Boundary terms in a cluster bound for the ionic t–V model on a chain with four-rings and four sites per cell at n = 1/2

Spinless fermions move on an infinite one-dimensional lattice with sites A, B, C and D in each cell. Each cell's bonds, with the far end's cell offset in brackets, are of seven types:
  α: A–B
  β: A–D
  γ: B–C
  δ: C–D
  ζ: A–D(1)
  θ: B–C(1)
  ι: D–C(1)
Coordination numbers are 3 for A and B, and 4 for C and D.

  H = Σ_bonds [−t T_ij + V q_i q_j] + Σ_sites ε q_i,

with T_ij = c†_i c_j + h.c. and q_i = n_i − ½. Here t = 1 and V = 1; ε = −0.25 on A and C; ε = 0.25 on B and D. There are n = 1/2 fermions per site, or 2 per cell, and e is the ground-state energy per site.

Take the cluster A0 B0 C0 D0 A1 B1 C1 D1 C2, with sites numbered 1 to 9 in that order. Sites are named by position, so B1 is site B of cell 1. Which equalities between the means of equivalent operators raise its lower bound on e most, once the weights of H's own terms are optimized?

Bounds are rounded outwards (lower ones down, upper ones up). Gaps and percentages come from the printed numbers.

Averaging a ground state over the lattice's symmetries keeps its energy and gives equivalent terms equal means. So if a cluster operator h has the same total coefficient, for each type of term, as one cell of H − μ Σ q_i, then 4e = ⟨h⟩, which is at least the lowest level λ of h over all sectors of particle number. Each bound has its own best μ, and a cluster's means refer to a mixture of the lowest states of h with the right density. The cluster has the bonds α 12 56, β 14 58, γ 23 67, δ 34 78, ζ 18, θ 27 69, ι 47 89. Equal weights give
  h = −0.5(T_12 + T_14 + T_23 + T_27 + T_34 + T_47 + T_56 + T_58 + T_67 + T_69 + T_78 + T_89) − T_18 + 0.5(q_1 q_2 + q_1 q_4 + q_2 q_3 + q_2 q_7 + q_3 q_4 + q_4 q_7 + q_5 q_6 + q_5 q_8 + q_6 q_7 + q_6 q_9 + q_7 q_8 + q_8 q_9) + q_1 q_8 − 0.125(q_1 + q_5) + 0.125(q_2 + q_4 + q_6 + q_8) − (1/12)(q_3 + q_7 + q_9) − μ[0.5(q_1 + q_2 + q_4 + q_5 + q_6 + q_8) + (1/3)(q_3 + q_7 + q_9)],
and e ≥ −1.02334 at μ ≈ −0.75. The largest sector has 126 states. Some of the means that should agree are (uncertified)
  q_1 0.253, q_5 0.283;
  q_2 −0.362, q_6 −0.259;
  q_3 0.349, q_7 0.364, q_9 0.316;
  q_4 −0.362, q_8 −0.238;
  T_12 0.229, T_56 0.499;
  q_1 q_2 −0.110, q_5 q_6 −0.148;
  T_14 0.229, T_58 0.284;
  T_23 0.460, T_67 0.387;
  q_2 q_3 −0.180, q_6 q_7 −0.137;
  T_34 0.460, T_78 0.089;
  q_3 q_4 −0.180, q_7 q_8 −0.096;
  T_27 0.333, T_69 0.488;
  T_47 0.333, T_89 0.280;
  q_4 q_7 −0.161, q_8 q_9 −0.106.
The optimized weights, at μ = −0.01, round to
  h = −0.8 T_12 − 0.2 T_56 − 0.55 T_14 − 0.45 T_58 − 0.37 T_23 − 0.63 T_67 − 0.21 T_34 − 0.79 T_78 − T_18 − 0.8 T_27 − 0.2 T_69 − 0.55 T_47 − 0.45 T_89 + 0.94 q_1 q_2 + 0.06 q_5 q_6 + 0.55 q_1 q_4 + 0.45 q_5 q_8 + 0.45 q_2 q_3 + 0.55 q_6 q_7 − 0.08 q_3 q_4 + 1.08 q_7 q_8 + q_1 q_8 + 0.95 q_2 q_7 + 0.05 q_6 q_9 + 0.64 q_4 q_7 + 0.36 q_8 q_9 − 0.39 q_1 + 0.15 q_5 + 0.17 q_2 + 0.09 q_6 + 0.22 q_3 − 0.58 q_7 + 0.12 q_9 − 0.37 q_4 + 0.63 q_8.
With 0, 1, 2, … fermions the lowest levels are about 1.73, −1.72, −3.45, −3.879, −3.882, −3.880, −3.73, −3.08, −1.56, 1.77. The proved minimum gives e ≥ −3.88248/4 = −0.97062. A separate certificate, not shown, has less rounded coefficients, and its own minimum over all particle numbers gives −0.96992.

Upper bounds come from trial states. Uncorrelated sites, filled at random so as to minimize just the on-site terms, have energy −0.5625. A Hartree–Fock state with about equal densities on equivalent sites gives e ≤ −0.94747. Matrix-product states of bond dimension 16 and 40 give e ≤ −0.94982 and −0.94983. A gap is the distance from a lower bound to −0.94983, relative to the energy −0.5625 + 0.94983 = 0.38733 gained over the uncorrelated sites.

If operators F and G are equivalent in the lattice, a multiple of F − G may be added to h, and the best one forces ⟨F⟩ = ⟨G⟩. For the five types of operator whose means disagree most, among simple ones on up to three orbitals, imposing just the most violated relation gives
  T_24 − T_68, with mean 0.083: e ≥ −0.96579;
  T_57 − T_13, with mean 0.061: e ≥ −0.96877;
  T_59 − T_17, with mean 0.046: e ≥ −0.96949;
  q_3 T_24 − q_7 T_68, with mean 0.033: e ≥ −0.96723;
  T_79 − T_37, with mean 0.032: e ≥ −0.96955.
Each step below makes such trials and keeps the best, reoptimizing all coefficients. An arrow is a translation, and ~ another symmetry.
step | F | G | their sites | ⟨F⟩, ⟨G⟩ before | both after | lower bound | its rise as a share of the starting gap
1 | T_24 | T_68 | B0 D0 → B1 D1 | 0.256, 0.173 | 0.191 | −0.96579 | 21%
2 | q_7 T_59 | q_3 T_17 | C1 A1 C2 → C0 A0 C1 | −0.039, −0.069 | −0.064 | −0.96495 | 4.2%
3 | q_5 q_9 | q_1 q_7 | A1 C2 → A0 C1 | 0.123, 0.104 | 0.105 | −0.96440 | 2.7%
4 | q_3 T_24 | q_7 T_68 | C0 B0 D0 → C1 B1 D1 | 0.029, 0.020 | 0.022 | −0.96418 | 1.1%
5 | q_4 T_17 | q_8 T_59 | D0 A0 C1 → D1 A1 C2 | 0.005, −0.004 | 0.003 | −0.96398 | 1.0%
6 | q_4 T_13 | q_8 T_57 | D0 A0 C0 → D1 A1 C1 | 0.001, −0.009 | −0.005 | −0.96385 | 0.6%
7 | q_4 T_37 | q_8 T_79 | D0 C0 C1 → D1 C1 C2 | −0.002, −0.009 | −0.006 | −0.96373 | 0.6%
8 | q_1 T_34 | q_5 T_78 | A0 C0 D0 → A1 C1 D1 | 0.081, 0.074 | 0.078 | −0.96368 | 0.2%
9 | q_7 T_34 | q_9 T_78 | C1 C0 D0 → C2 C1 D1 | 0.080, 0.075 | 0.077 | −0.96365 | 0.1%

At step 3 the largest mismatch, 0.021 between T_57 and T_13, would have gained 0.00011, against 0.00055 for the one kept.

Optimizing the weights of H's terms imposes 17 relations and gives −0.96992. Whole families add to that:
family | more relations | lower bound | share of that gap closed
+ q_k T_ij | 30 | −0.96370 | 31%
+ T_ij | 4 | −0.96483 | 25%
+ q_i q_j | 4 | −0.96732 | 13%
+ q_k q_i q_j | 10 | −0.96848 | 7.2%
+ the families on up to two orbitals together | 8 | −0.96372 | 31%
+ the families on up to three orbitals together | 48 | −0.96328 | 33%
The single families' largest mismatches at the optimized weights are q_3 T_24 0.043 against q_7 T_68 0.010; T_24 0.256 against T_68 0.173; q_6 q_8 0.104 against q_2 q_4 0.091; q_5 q_7 q_9 0.040 against q_1 q_3 q_7 0.035.
The last row took 2 s from a warm start, and the nine chosen relations reach 94% of its gain over their starting point.

The gap 0.01345 of the best bound splits among the terms of H by the difference of their uncertified means:
term | coefficient per site | mean in the bound | in the best trial state | part of the gap
q_i on A | −0.0625 | 0.31739 | 0.34121 | −0.00149
q_i on B | 0.0625 | −0.33558 | −0.34121 | −0.00035
q_i on C | −0.0625 | 0.33359 | 0.35062 | −0.00106
q_i on D | 0.0625 | −0.31540 | −0.35062 | −0.00220
T_ij on α bonds | −0.25 | 0.33480 | 0.37025 | −0.00886
q_i q_j on α bonds | 0.25 | −0.14277 | −0.15512 | −0.00309
T_ij on β bonds | −0.25 | 0.35716 | 0.33043 | 0.00668
q_i q_j on β bonds | 0.25 | −0.14144 | −0.15066 | −0.00231
T_ij on γ bonds | −0.25 | 0.47580 | 0.42674 | 0.01227
q_i q_j on γ bonds | 0.25 | −0.17411 | −0.16827 | 0.00146
T_ij on δ bonds | −0.25 | 0.18302 | 0.19183 | −0.00220
q_i q_j on δ bonds | 0.25 | −0.12201 | −0.13631 | −0.00358
T_ij on ζ bonds | −0.25 | 0.48874 | 0.42674 | 0.01550
q_i q_j on ζ bonds | 0.25 | −0.16713 | −0.16827 | −0.00029
T_ij on θ bonds | −0.25 | 0.32303 | 0.33043 | −0.00185
q_i q_j on θ bonds | 0.25 | −0.14512 | −0.15066 | −0.00139
T_ij on ι bonds | −0.25 | 0.33196 | 0.29923 | 0.00818
q_i q_j on ι bonds | 0.25 | −0.14052 | −0.14846 | −0.00199
These approximate parts add up to 0.01343.

Result: −0.96328 ≤ e ≤ −0.94983, a gap of 3.5%. The lower bound comes from adding the families on up to three orbitals together, by a separate certificate that is not shown.